Diffusion coefficient of an exclusion process with neighbour-dependent hopping

Each site of an infinite chain is empty (0) or holds a particle (1). Strings of adjacent sites change at these rates:
0100 ⇌ 0010: 10 both ways
0101 ⇌ 0011: 2 both ways
1100 ⇌ 1010: 2 both ways
1101 ⇌ 1011: 1 both ways
In equilibrium the sites are independent, and 0, 1 have probabilities 1/2, 1/2. Particles are conserved, so there is no gap: if nothing else is conserved, hydrodynamics predicts that a wave of small wave number k relaxes at the rate Dk². Bound the Green–Kubo coefficient D.

Bounds are rounded outwards (lower ones down, upper ones up). Percentages come from the printed bounds, and the one after “at least” is rounded down.

The density is 1/2, and the particle number's variance per site is χ = 1/4. By the Varadhan–Spohn formula, Dχ is the infimum of ΣPc(d + δG)². The sum is over the forward moves, of probability P, rate c and particle displacement d, and δG is the change in any weighted count G of local patterns. G = 0 gives Dχ ≤ (1/16)(10) + (1/16)(2) + (1/16)(2) + (1/16) = 15/16, so D ≤ 15/4.

Upper bounds. Let N count a pattern, with * for any site. Scaling one count optimally removes b²/A, where b = ΣPc·d·δG and A = ΣPc·δG². For G = N(1*11) − N(11*1), the flux Pc splits by (d, δG) as (1, −1): 9/64, (1, 0): 123/256, (1, 1): 35/128, (1, 2): 11/256. The distinct gains from a pattern of up to 4 sites that contains no 0, alone or less its mirror image:
G | b | A | D ≤
N(1*11) | 7/64 | 9/32 | 3.580
N(1*11) − N(11*1) | 7/32 | 75/128 | 3.424

Lower bounds. Take other reversible rates a, of either sign, on the same moves, such that forward minus backward rates in a window equal h(window less its last site) − h(window less its first). Then ΣPa·δG = 0 for every G, and Cauchy–Schwarz gives Dχ ≥ (ΣPad)²/Σ(Pa²/c).
With each rule padded to 4 sites, take a = 9 for 0100→0010, 5 for 0101→0011, 5 for 1100→1010, 1 for 1101→1011. Then h = 9[*1*] − 4[*11] + 4[1*1] − 4[11*], where brackets test a pattern. So Dχ ≥ (5/4)²/(341/160), and D ≥ 2.932.
With each rule padded to 6 sites, take a = 13 for 001000→000100, 11 for 001001→000101, 11 for 101000→100100, 9 for 101001→100101, 5 for 001010→000110, 6 for 001011→000111, 3 for 101010→100110, 4 for 101011→100111, 5 for 011000→010100, 3 for 011001→010101, 6 for 111000→110100, 4 for 111001→110101, 1 for 011011→010111, 1 for 111010→110110, 2 for 111011→110111, and otherwise 0. Then h = 13[**1**] − 2[**1*1] − 8[**11*] + 3[**111] + 2[*1**1] + 6[*1*1*] − 3[*1*11] − 8[*11**] + 3[*111*] + 2[1**1*] − 2[1*1**] − 3[11*1*] + 3[111**]. So Dχ ≥ (21/16)²/(353/160), and D ≥ 3.123.

Optimizing over all patterns, or all such rates, within a window:
sites | independent choices of a | D ≥ | D ≤ | seconds
2 | – | – | 3.750 | <0.01
3 | – | – | 3.750 | <0.01
4 | 2 | 2.933 | 3.424 | <0.01
5 | – | – | 3.371 | 0.01
6 | 4 | 3.127 | 3.352 | 0.04
7 | – | – | 3.346 | 0.2
8 | 10 | 3.294 | 3.344 | 0.8
10 | 32 | 3.322 | – | 1

So 3.322 ≤ D ≤ 3.344, a width of 0.66% of the upper bound. The uncorrelated estimate G = 0 is too high by at least 12%. With the same rates at other densities (a on 8 sites, G on 7):
density | bound from G = 0 | D ≥ | D ≤
1/10 | 8.470 | 8.377 | 8.400
1/4 | 6.438 | 6.094 | 6.159
3/4 | 1.938 | 1.749 | 1.759
9/10 | 1.270 | 1.233 | 1.235